Free energy of the two-species Widom–Rowlinson gas on a two-dimensional net with coordination 3, 4, 6 and 7

The infinite net has sites A, B, C and D in each cell (x,y). The bonds are A–B(−1,0), A–C, A–C(0,−1), B–B(0,1), B–C, B–C(0,−1), B–D, B–D(0,−1), C–C(0,1), D–D(0,1) and their translates, where a bare letter means cell 0. Each site is empty (0, with n = 0) or holds a particle a or b (n = 1). cᵢⱼ is 1 for two particles of different species and otherwise 0. The Boltzmann weight has a factor (1 − cᵢⱼ) for each bond and (1/2)^nᵢ for each site. Z sums these weights on a box of N sites with free boundaries. Bound p = lim (ln Z)/N, which is −βf per site.

Bounds are rounded outwards (lower ones down, upper ones up). Gaps and percentages come from the printed numbers.

Give the states 0, a, b independent probabilities (2/3, 1/3, 0) on every site, which breaks no exclusion. By Gibbs–Bogoliubov, p is at least any state's entropy plus its mean log weight, here 0.6365 + (1/3) ln(1/2), so p ≥ 0.4054.

Order the sites by y, then x, then letter, and write the weight as a product of one factor W per site, which depends on that site and on a few earlier ones, its shield. Summing over the last site turns its W into a number R(shield), and so on backwards, so each site multiplies Z by between min R and max R. Moving a positive factor from some sites in one W to their translates in another leaves p unchanged, and can make R more even. Each site is numbered 0, and its shield 1, 2, … is the first k of its list, but always includes those before the semicolon, with which it interacts.
A: B(−1,0), C(0,−1); D(0,−1), B(0,−1), C(1,−1), C(−1,0), D(−1,0)
B: D(0,−1), C(0,−1), B(0,−1); A, C(1,−1), C(−1,0), D(−1,0)
C: B, A, C(0,−1); C(−1,0), D(0,−1), D(−1,0), B(−1,0)
D: B, D(0,−1); C, C(1,−1), D(1,−1), C(−1,0), D(−1,0)
Shield states are listed up to permuting the species. States that break an exclusion within the shield cannot occur, and are left out.

With nothing moved, only the sites that interact with site 0 matter.
A: W = (1 − c₀₁)(1 − c₀₂) · (1/2)^n₀, so R(00) = 1 + 2×1/2 = 2, R(0a) = R(a0) = R(aa) = 1 + 1/2 = 3/2, R(ab) = 1.
B: With the exclusion already obeyed on 1–3 and 2–3, W = (1 − c₀₁)(1 − c₀₂)(1 − c₀₃) · (1/2)^n₀, so R(000) = 1 + 2×1/2 = 2, R(ab0) = 1, and otherwise R = 3/2.
C: With the exclusion already obeyed on 1–3 and 2–3, W = (1 − c₀₁)(1 − c₀₂)(1 − c₀₃) · (1/2)^n₀, so R(000) = 1 + 2×1/2 = 2, R(ab0) = 1, and otherwise R = 3/2.
D: With the exclusion already obeyed on 1–2, W = (1 − c₀₁)(1 − c₀₂) · (1/2)^n₀, so R(00) = 1 + 2×1/2 = 2, R(0a) = R(a0) = R(aa) = 1 + 1/2 = 3/2.
Hence 1 × 1 × 1 × 3/2 ≤ e^(4p) ≤ 2 × 2 × 2 × 2, and 0.101 ≤ p ≤ 0.694.

At k = 2, move factors from 1 of A to 0 of B; 2 of B to 0 of C; 2 of C to 0 of A; 1 of D to 0 of B; 2 of D to 0 of D and 1,2 of D to 0,1 of B.
A: W = (1 − c₀₁)(1 − c₀₂) · (1/2)^n₀ · (4/3)^n₁ · (5/7)^n₀, so R(00) = 1 + 2×5/14 = 12/7, R(0a) = 1 + 5/14 = 19/14, R(a0) = R(aa) = 4/3 + 10/21 = 38/21, R(ab) = 4/3.
B: With the exclusion already obeyed on 1–3 and 2–3, W = (1 − c₀₁)(1 − c₀₂)(1 − c₀₃) · (1/2)^n₀ · (3/4)^n₀ · (5/4)^(−n₀ + n₀n₁ + n₂), so R(000) = 1 + 2×3/10 = 8/5, R(00a) = 1 + 3/10 = 13/10, R(0a0) = R(0aa) = 5/4 + 3/8 = 13/8, R(a00) = R(a0a) = 1 + 3/8 = 11/8, R(aa0) = R(aaa) = 5/4 + 15/32 = 55/32, R(ab0) = 5/4.
C: With the exclusion already obeyed on 1–3 and 2–3, W = (1 − c₀₁)(1 − c₀₂)(1 − c₀₃) · (1/2)^n₀ · (4/5)^n₀ · (7/5)^n₂, so R(000) = 1 + 2×2/5 = 9/5, R(0a0) = R(0aa) = R(aa0) = R(aaa) = 7/5 + 14/25 = 49/25, and otherwise R = 7/5.
D: With the exclusion already obeyed on 1–2, W = (1 − c₀₁)(1 − c₀₂) · (1/2)^n₀ · (5/4)^(−n₀ + n₁ − n₁n₂ + n₂), so R(00) = 1 + 2×2/5 = 9/5, R(0a) = R(a0) = R(aa) = 5/4 + 1/2 = 7/4.
Hence 4/3 × 5/4 × 7/5 × 7/4 ≤ e^(4p) ≤ 38/21 × 55/32 × 49/25 × 9/5, and 0.351 ≤ p ≤ 0.599.

Next, arbitrary moved factors are optimized for each side separately, the lower one by a local search. The upper bound is then the Markov entropy decomposition, which replaces the entropy per site by that of a site given its shield. Gaps are relative to Δ ≈ 0.496, the midpoint of the best bounds.
k | shield states | p ≥ | p ≤ | gap/Δ | time
2 | 27 | 0.473 | 0.534 | 12% | 0.3 s
3 | 41 | 0.478 | 0.525 | 9.5% | 0.3 s
4 | 99 | 0.483 | 0.515 | 6.5% | 0.3 s
5 | 278 | 0.4921 | 0.5002 | 1.6% | 0.6 s
6 | 779 | 0.4926 | 0.4995 | 1.4% | 3 s
7 | 1,978 | 0.4949 | 0.4978 | 0.58% | 34 s

The Bethe approximation, 0.4891, lies 1.2% of Δ below the best lower bound. At k = 5, the upper bound is 0.694 with nothing moved, 0.5771 with one-site factors, 0.5037 with pairs, 0.5004 with triples and 0.5002 with four-site factors, as with all factors.

The local distribution that attains the k = 7 upper bound has, uncertified, ⟨nᵢ⟩ = 0.317, against 0.333 in the product state. With the weight (1/2)^(nᵢ) changed to w^(nᵢ), w = 5/12 gives p ≤ 0.4426 and w = 3/5 gives p ≤ 0.5581. As p is convex in ln w, with slope ⟨nᵢ⟩, chords to p ≥ 0.4949 prove 0.286 ≤ ⟨nᵢ⟩ ≤ 0.347, averaged over sites. For the entropy s = p − ⟨nᵢ⟩ ln(1/2) that means 0.693 ≤ s ≤ 0.739, out of ln 3 = 1.099.